Two electrons on a ring with a barrier

Two electrons (ħ = m = 1) move in the continuum on a ring of circumference 8, with −4 ≤ x ≤ 4, in the potential v(x) = 0.2χ[−0.25, 0.25], where χ is 1 on its interval and 0 elsewhere. They have the softened Coulomb repulsion w(r) = 2/√(r² + 0.0625) along the chord r = (8/π)|sin(πΔx/8)|. E is the lowest singlet without flux. What does a flux Φ of half a quantum do?

Bounds, including those on w and one-electron levels, are rounded outwards (lower ones down, upper ones up). Gaps come from the printed numbers.

The lowest one-electron levels are:
Φ | orbital | free wavenumber | energy to first order in v | certified at least
0 | 1 | 0 | 0 + 0.013 | 0.011
0 | 2, 3 | ±(1/4)π | 0.308 + 0.013 ± 0.012 | 0.308, 0.332
½ | 1, 2 | ±(1/8)π | 0.077 + 0.013 ± 0.012 | 0.077, 0.100
Dropping w gives E ≥ 2 × 0.011 = 0.022, and w ≥ w(8/π) ≥ 0.781 raises that to 0.803.

A preliminary trial state gives E ≤ 1.11. Bazley's inequality w ≥ P[P(w + c)⁻¹P]⁻¹P − c holds for any projection P and shift c > 0. If P keeps the orbital products with energy under the cutoff 1.11 + c, all others stay at or above 1.11, and a finite matrix gives the bound. For the orbitals (1,1) alone, ⟨w⟩ ≈ 1.860 would become 1/0.7180 − 0.15 ≈ 1.243 at c = 0.15. The cutoff 1.26 keeps seven singlets and gives 1.103. The best trial state's main configurations in the first eight orbitals have these uncertified weights.
orbitals | energy | in that matrix's lowest state | in the best trial state
(1,1) | 2 × 0.011 = 0.022 | 0.7148 | 0.7131
(2,2) | 2 × 0.308 = 0.616 | 0.1546 | 0.1554
(3,3) | 2 × 0.332 = 0.664 | 0.1249 | 0.1256
(1,3) | 0.011 + 0.332 = 0.343 | 0.0057 | 0.0058
all others | – | under 0.0005 | 0.0001

Rayleigh–Ritz gives upper bounds, and gaps are relative to w's effect, 1.08.
c | cutoff | states | lower | upper | gap | time
0.15 | 1.26 | 7 | 1.10331 | 1.10385 | 0.050% | 50 ms
2 | 3.11 | 19 | 1.10347 | 1.10375 | 0.026% | 60 ms
10 | 11.11 | 59 | 1.103597 | 1.103646 | 0.0045% | 60 ms
30 | 31.11 | 166 | 1.1036169 | 1.1036225 | 0.00052% | 0.14 s
So 1.1036169 ≤ E ≤ 1.1036225. The trial state has ⟨w⟩ ≈ 0.906 and largest natural occupations 1.434, 0.311, 0.255, under 0.001.

The same method encloses the other states.
state | bound without w | main orbitals and weight | lower | upper | minus E
lowest triplet at Φ = 0 | 0.319 | (1,2), 97% | 1.2471453 | 1.2471511 | [0.1435228, 0.1435342]
lowest singlet at Φ = ½ | 0.154 | (1,1), 37% | 1.2431521 | 1.2431571 | [0.1395296, 0.1395402]
lowest triplet at Φ = ½ | 0.177 | (1,2), 97% | 1.1078106 | 1.1078171 | [0.0041881, 0.0042002]
The flux raises the ground state by between 0.0041881 and 0.0042002. The ground state is a singlet at Φ = 0 and a triplet at Φ = ½.

Other repulsions give:
w | ground state at Φ = 0 | at Φ = ½ | shift
0.2/√(r² + 0.0625) | singlet [0.18478, 0.18480] | triplet [0.27530, 0.27531] | [0.09050, 0.09053]
0.5/√(r² + 0.0625) | singlet [0.37418, 0.37420] | triplet [0.41913, 0.41914] | [0.04493, 0.04496]
1/√(r² + 0.0625) | singlet [0.63572, 0.63575] | triplet [0.65333, 0.65334] | [0.01758, 0.01762]
3/√(r² + 0.0625) | singlet [1.54938, 1.54940] | triplet [1.55071, 1.55073] | [0.00131, 0.00135]